Sturmian bounds for He₄H₃¹⁰⁺ as a piece of the body-centred cubic lattice

Nuclei 1–7, of charges 1, 2, 2, 1, 2, 2, 1, are fixed at (0,0,1), (1,1,0), (1,1,2), (2,2,1), (3,3,0), (3,3,2) and (4,4,1), in units of 1.5/√3. An electron in ℝ³, at distances r₁, …, r₇ from them, has H = −½Δ − 1/r₁ − 2/r₂ − 2/r₃ − 1/r₄ − 2/r₅ − 2/r₆ − 1/r₇ in atomic units. We enclose its ground energy E.

Bounds are rounded outwards (lower ones down, upper ones up), and the ratios Mv/v up for E's lower bound and down for its upper one. Gaps and percentages of −E come from the printed bounds.

The point group D₂h makes the sites within {1,7} and {2,3,5,6} equivalent. The table gives the distances Rᵢⱼ, the potential of the other charges Zⱼ, and ⟨H⟩ (rounded up) in each nucleus's own 1s orbital. Distances, overlaps and matrices are shown rounded, but used unrounded.
site | to 1 | to 2 | to 3 | to 4 | to 5 | to 6 | to 7 | Σ Zⱼ/Rᵢⱼ | 1s energy
1 | 0 | 1.5 | 1.5 | 2.45 | 3.77 | 3.77 | 4.90 | 4.34 | −4.49
2 | 1.5 | 0 | 1.73 | 1.5 | 2.45 | 3 | 3.77 | 4.24 | −6.21
4 | 2.45 | 1.5 | 1.5 | 0 | 1.5 | 1.5 | 2.45 | 6.15 | −5.96
Site 2 gives E ≤ −6.21, and merging all 11 units of charge gives E ≥ −60.5.

In the inner product of −½Δ + k²/2, k/rᵢ = Σₙ Pᵢₙ/n, where Pᵢₙ projects on the n² Sturmians of shell n about site i (hydrogen orbitals, all with exponent k). So H ≥ −k²/2 exactly when K = Σ ZᵢPᵢₙ/n is at most k (Birman–Schwinger). Past shell N, replacing 1/n by 1/(N+1) raises K and gives a lower bound on E, while replacing it by 0 gives an upper bound. As Σₙ Pᵢₙ = 1, either leaves a finite matrix.

For N = 1, K ≤ 5.5 + ½Σ ZᵢPᵢ₁, and that sum's nonzero eigenvalues are those of Mᵢⱼ = S(Rᵢⱼ)Zⱼ, with the overlap S(R) = (1+kR)e^(−kR). For a positive v, the top one lies between the least and greatest (Mv)ᵢ/vᵢ (Collatz–Wielandt). At k = 6.6, S(1.5) = 0.00055 and the rest are under 0.0005. With v = 1 the greatest ratio is 2.002. So K ≤ 5.5 + 2.002/2 ≤ 6.6, and E ≥ −21.78.
For the upper bound, K ≥ Σ ZᵢPᵢ₁. At k = 2.35, S(1.5) = 0.133, S(1.73) = 0.087, S(2.45) = 0.021, S(3) = 0.0070, S(3.77) = 0.0014 and the rest are under 0.0005. Here are M, with its columns summed over equivalent sites, and a v:
M | 1,7 | 2,3,5,6 | 4 | v | Mv/v
1 | 1.000 | 0.539 | 0.021 | 1 | 2.658
2 | 0.135 | 2.230 | 0.133 | 3 | 2.363
4 | 0.043 | 1.066 | 1 | 2 | 2.620
So K reaches 2.363 ≥ 2.35, and E ≤ −2.76125.

More shells, with k tuned, give these bounds in interval arithmetic. Only functions invariant under D₂h are needed, as the ground state is positive.
N | functions | tail 11/(N+1) | lower | upper | gap/(−E) | time
1 | 3 | 11/2 | −21.2 | −2.8 | 267% | 30 ms
2 | 9 | 11/3 | −12.6 | −3.8 | 128% | 30 ms
3 | 22 | 11/4 | −9.18 | −4.89 | 62% | 30 ms
4 | 41 | 11/5 | −7.80 | −5.73 | 30% | 30 ms
6 | 110 | 11/7 | −7.08 | −6.55 | 7.7% | 50 ms
8 | 230 | 11/9 | −6.96 | −6.78 | 2.6% | 0.1 s
12 | 679 | 11/13 | −6.909 | −6.862 | 0.68% | 0.7 s
16 | 1500 | 11/17 | −6.900 | −6.879 | 0.31% | 4.8 s
17 | 1779 | 11/18 | −6.898 | −6.881 | 0.25% | 6.4 s
From N = 8 to 17 the gap falls like N^−3.1. The upper bound passes site 2's −6.21 by N = 6. An uncertified Ritz calculation in 337 Gaussians gives −6.891.

A cut only misprices the weight beyond it. Here, uncertified, are the N = 17 trial state's weights ⟨Pᵢₙ⟩ in percent, the Gaussians' ⟨1/rᵢ⟩ = −∂E/∂Zᵢ, and the same derivative of the N = 2 lower bound.
site | n=1 | 2 | 3 | 4 | 5 | 6 | n>6 | ⟨1/rᵢ⟩ | at N=2
1 | 0.6 | 3.8 | 12.1 | 19.0 | 15.8 | 10.9 | 37.8 | 0.460 | 1.66
2 | 12.3 | 12.5 | 16.7 | 19.6 | 15.6 | 10.4 | 12.9 | 0.791 | 2.49
4 | 18.7 | 27.5 | 26.9 | 16.2 | 5.8 | 0.7 | 4.2 | 1.04 | 1.66
So ⟨−½Δ⟩ ≈ −6.891 + 2×0.460 + 8×0.791 + 1.04 ≈ 1.4. Cutting only some sites from 12 shells to 2 drops the lower bound from −6.909 to −9.845 for {2,3,5,6} (43% of −E), −7.608 for {1,7} (10%) and −7.005 for {4} (1.4%).

Changing the charge of {1,7}, at N = 12:
charge | E
0.25 | [−6.226, −6.189]
0.5 | [−6.452, −6.411]
0.75 | [−6.679, −6.635]
1 | [−6.909, −6.862]
1.25 | [−7.143, −7.091]
1.5 | [−7.380, −7.324]
E is concave in it, with slope −2⟨1/r₁⟩. So the chords from 1 to 0.25 and 1.5 prove 0.42 ≤ ⟨1/r₁⟩ ≤ 0.518.